Euler–Rayleigh sums for a confined well on the line

(a) A particle on the line is kept in |x| < 1, with ψ = 0 at |x| = 1. It has H = p² − λv, with ħ = 1 and v = 1 + x². Enclose the coupling λ₁ above which it has a negative level. Also bound the next such coupling λ₂ with the same symmetry.
(b) As in (a), with v = 1 + 2x².
(c) As in (a), with v = 1 + 3x².

Bounds are rounded outwards (lower ones down, upper ones up). Gaps and percentages come from the rounded numbers as printed.

(a) The lowest state f is even, so work on 0 < x < 1. The wall sets f(1) = 0. The regular solution of −f″ = λvf is Σ(−λ)ᵏfₖ, with f₀ = 1, and each xⁿ in vfₖ puts xⁿ⁺²/((n + 1)(n + 2)) into fₖ₊₁. With cₖ = fₖ(1), Σ(−λ)ᵏcₖ is entire of order ½ and equals Π(1 − λ/λⱼ). Newton's identities give sₖ = Σλⱼ⁻ᵏ, and sₖ^(−1/k) < λ₁ < sₖ₋₁/sₖ.

Order 1:
  f₁ = x²/2 + x⁴/12
  c₁ = 1/2 + 1/12 = 7/12
  s₁ = c₁ = 7/12
so λ₁ ≥ 1.714.

Order 2:
  f₂ = x⁴/24 + 7x⁶/360 + x⁸/672
  c₂ = 1/24 + 7/360 + 1/672 = 631/10080
  s₂ = c₁s₁ − 2c₂ = 49/144 − 631/5040 = 271/1260
so λ₁ ≥ 2.156 and λ₁ ≤ 2.713.

Order 3:
  f₃ = x⁶/720 + 11x⁸/10080 + 211x¹⁰/907200 + x¹²/88704
  c₃ = 1/720 + 11/10080 + 211/907200 + 1/88704 = 54367/19958400
  s₃ = c₁s₂ − c₂s₁ + 3c₃ = 271/2160 − 631/17280 + 54367/6652800 = 20191/207900
so λ₁ ≥ 2.1755 and λ₁ ≤ 2.2147.

So 2.1755 ≤ λ₁ ≤ 2.2147, a gap of 1.8% of λ₁ itself. Numerically (uncertified) λ₁ ≈ 2.17713. On the same scale the lower bounds 1.7140, 2.1560 and 2.1755 miss it by 21%, 0.97% and 0.075%, and the upper bounds 2.7130 and 2.2147 by 25% and 1.7%.

Removing the first term from s₂, which works best, gives λ₂ ≥ (271/1260 − 1/2.2147²)^(−1/2) ≥ 9.4, against about 17.0 (uncertified).

(b) Order 1:
  f₁ = x²/2 + x⁴/6
  c₁ = 1/2 + 1/6 = 2/3
  s₁ = c₁ = 2/3
so λ₁ ≥ 1.5.

Order 2:
  f₂ = x⁴/24 + 7x⁶/180 + x⁸/168
  c₂ = 1/24 + 7/180 + 1/168 = 109/1260
  s₂ = c₁s₁ − 2c₂ = 4/9 − 109/630 = 19/70
so λ₁ ≥ 1.919 and λ₁ ≤ 2.457.

Order 3:
  f₃ = x⁶/720 + 11x⁸/5040 + 211x¹⁰/226800 + x¹²/11088
  c₃ = 1/720 + 11/5040 + 211/226800 + 1/11088 = 716/155925
  s₃ = c₁s₂ − c₂s₁ + 3c₃ = 19/105 − 109/1890 + 716/51975 = 1583/11550
so λ₁ ≥ 1.9395 and λ₁ ≤ 1.9805.

Order 4:
  f₄ = x⁸/40320 + x¹⁰/18144 + 1201x¹²/29937600 + 4867x¹⁴/454053600 + x¹⁶/1330560
  c₄ = 1/40320 + 1/18144 + 1201/29937600 + 4867/454053600 + 1/1330560 = 179129/1362160800
  s₄ = c₁s₃ − c₂s₂ + c₃s₁ − 4c₄ = 1583/17325 − 2071/88200 + 1432/467775 − 179129/340540200 = 181687/2579850
so λ₁ ≥ 1.94118 and λ₁ ≤ 1.94612.

So 1.94118 ≤ λ₁ ≤ 1.94612, a gap of 0.25% of λ₁ itself. Numerically (uncertified) λ₁ ≈ 1.941372. On the same scale the lower bounds 1.50000, 1.91900, 1.93950 and 1.94118 miss it by 23%, 1.2%, 0.096% and 0.0099%, and the upper bounds 2.45700, 1.98050 and 1.94612 by 27%, 2.0% and 0.24%.

Removing the first term from s₂, which works best, gives λ₂ ≥ (19/70 − 1/1.94612²)^(−1/2) ≥ 11.6, against about 14.0 (uncertified).

(c) Order 1:
  f₁ = x²/2 + x⁴/4
  c₁ = 1/2 + 1/4 = 3/4
  s₁ = c₁ = 3/4
so λ₁ ≥ 1.333.

Order 2:
  f₂ = x⁴/24 + 7x⁶/120 + 3x⁸/224
  c₂ = 1/24 + 7/120 + 3/224 = 127/1120
  s₂ = c₁s₁ − 2c₂ = 9/16 − 127/560 = 47/140
so λ₁ ≥ 1.725 and λ₁ ≤ 2.235.

Order 3:
  f₃ = x⁶/720 + 11x⁸/3360 + 211x¹⁰/100800 + 3x¹²/9856
  c₃ = 1/720 + 11/3360 + 211/100800 + 3/9856 = 5219/739200
  s₃ = c₁s₂ − c₂s₁ + 3c₃ = 141/560 − 381/4480 + 5219/246400 = 1447/7700
so λ₁ ≥ 1.7458 and λ₁ ≤ 1.7865.

Order 4:
  f₄ = x⁸/40320 + x¹⁰/12096 + 1201x¹²/13305600 + 4867x¹⁴/134534400 + 3x¹⁶/788480
  c₄ = 1/40320 + 1/12096 + 1201/13305600 + 4867/134534400 + 3/788480 = 767549/3228825600
  s₄ = c₁s₃ − c₂s₂ + c₃s₁ − 4c₄ = 4341/30800 − 5969/156800 + 5219/985600 − 767549/807206400 = 13799/128700
so λ₁ ≥ 1.74756 and λ₁ ≤ 1.75271.

So 1.74756 ≤ λ₁ ≤ 1.75271, a gap of 0.29% of λ₁ itself. Numerically (uncertified) λ₁ ≈ 1.747765. On the same scale the lower bounds 1.33300, 1.72500, 1.74580 and 1.74756 miss it by 24%, 1.3%, 0.11% and 0.012%, and the upper bounds 2.23500, 1.78650 and 1.75271 by 28%, 2.2% and 0.28%.

Removing the first term from s₂, which works best, gives λ₂ ≥ (47/140 − 1/1.75271²)^(−1/2) ≥ 9.9, against about 12.0 (uncertified).